Free energy of a spin-1 Heisenberg cluster of five sites

Quantum spins a, b, c, d, e of size 1 have H = ΣJ S·S′ = −2 a·e + b·d + c·d + d·e. With ħ and Boltzmann's constant 1, bound F = −T ln Z at T = 2.

Bounds are rounded outwards (lower ones down, upper ones up), and the gaps between them come from the printed numbers.

There are 3⁵ = 243 states. With X = S(S + 1) = 2, the means mₙ of Hⁿ over them are m₁ = 0, m₂ = ΣJ²XX′/3 = (4×2² + 3×2²)/3 = 28/3 and, with no triangles, m₃ = −ΣJ³XX′/6 = −(−8×2² + 3×2²)/6 = 10/3. Exact integer traces give the next ones as 1784/9, 1390/9, 49744/9, 6678.

Adding angular momenta, −2 a·e ≥ −2 and d·(b + c + e) ≥ −4, so H ≥ −6. Likewise −2 a·e ≤ 4 and d·(b + c + e) ≤ 3, so H ≤ 7.

Z/243 is the mean over the spectrum of φ(x) = exp(−(1/2)x), whose derivatives alternate in sign. A Gauss, Radau or Lobatto rule replaces the spectrum by a few weighted nodes with the same first K moments. It fixes none, one or both of those two ends as nodes, and the others are the roots of an orthogonal polynomial. By Hermite's remainder it overestimates Z if it has a node at −6, and otherwise underestimates it.
K = 2: Radau gives (7/34) φ(−6) + (27/34) φ(14/9) ≈ 4.135 + 0.365, so F ≥ −13.995.
   Radau gives (21/25) φ(−4/3) + (4/25) φ(7) ≈ 1.636 + 0.005, so F ≤ −11.976.
K = 3: Lobatto gives 0.1321 φ(−6) + 0.7750 φ(9/49) + (605/6513) φ(7) ≈ 2.653 + 0.707 + 0.003, so F ≥ −13.412.
   Gauss, from the roots of 42x² − 15x − 392, gives 0.52918 φ(−2.8817) + 0.4708 φ(3.239) ≈ 2.235 + 0.093, so F ≤ −12.676.
K = 4: Radau, from the roots of 363x² − 1020x − 2003, gives (277/3437) φ(−6) + 0.6073 φ(−1.332) + 0.3121 φ(4.142) ≈ 1.619 + 1.182 + 0.039, so F ≥ −13.074.
   Radau, from the roots of 4683x² + 8715x − 29858, gives 0.37885 φ(−3.6215) + 0.5680 φ(1.761) + 0.05314 φ(7) ≈ 2.3167 + 0.2355 + 0.0016, so F ≤ −12.861.
K = 5: Lobatto, from the roots of 6483x² − 4881x − 38222, gives 0.06167 φ(−6) + 0.494934 φ(−2.08067) + 0.4090 φ(2.834) + 0.03443 φ(7) ≈ 1.2387 + 1.4007 + 0.0992 + 0.0010, so F ≥ −13.002.
   Gauss, from the roots of x³ − 0.4780x² − 21.07x + 1.128, gives 0.2350 φ(−4.385) + 0.5569 φ(0.05348) + 0.2081 φ(4.810) ≈ 2.105 + 0.542 + 0.019, so F ≤ −12.947.
K = 6: Radau, from the roots of x³ − 3.655x² − 12.14x + 18.66, gives 0.04734 φ(−6) + 0.3592 φ(−2.863) + 0.4502 φ(1.234) + 0.1433 φ(5.284) ≈ 0.951 + 1.503 + 0.243 + 0.010, so F ≥ −12.978.
   Radau, from the roots of x³ + 2.02234x² − 16.4143x − 14.8138, gives 0.1689 φ(−4.799) + 0.5100 φ(−0.8508) + 0.2974 φ(3.628) + 0.02367 φ(7) ≈ 1.861 + 0.780 + 0.048 + 0.001, so F ≤ −12.965.

Twenty traces took 0.02 s. Gaps are relative to −T ln 243 − F, which is 1.99 at the last row's midpoint.
K | F ≥ | F ≤ | gap
6 | −12.978 | −12.965 | 0.65%
7 | −12.9737 | −12.9713 | 0.12%
8 | −12.97277 | −12.97235 | 0.021%
9 | −12.972608 | −12.972543 | 0.0033%
10 | −12.9725723 | −12.9725635 | 0.00044%
11 | −12.9725693 | −12.9725681 | 6.0×10⁻⁵%
For the lower bound at K = 6, the bond-by-bond floor −8 gives −12.989, and the floor −5.91 from a certified diagonalization gives −12.978.

Lieb's coherent-state bounds put Z/243 between those of classical spins of lengths S and S + 1. On this tree they are products of sinh(u)/u over bonds, where u is |J|/T times the two lengths. The shorter spins have u = 1, 1/2 (×3) and the longer ones 4, 2 (×3), so −18.40 ≤ F ≤ −11.55.

The susceptibility has χT = tr M²e^(−H/T)/Z, with M = ΣSᶻ. The same rules bound that trace, on the spectrum weighted by M², and it is divided by the opposite bound on Z. The mean of M² over all states is ΣX/3 = 10/3, that of M²H is (2/9)ΣJXX′ = 8/9, and higher powers of H give 788/27, 764/27, 53092/81, 227516/243. With K = 12:
T | F ≥ | F ≤ | χT ≥ | χT ≤
8 | −44.515 | −44.514 | 3.210 | 3.211
4 | −23.071 | −23.070 | 3.081 | 3.082
2 | −12.973 | −12.972 | 2.901 | 2.902
1 | −8.664 | −8.663 | 2.954 | 2.955
1/2 | −7.033 | −7.025 | 3.39 | 3.48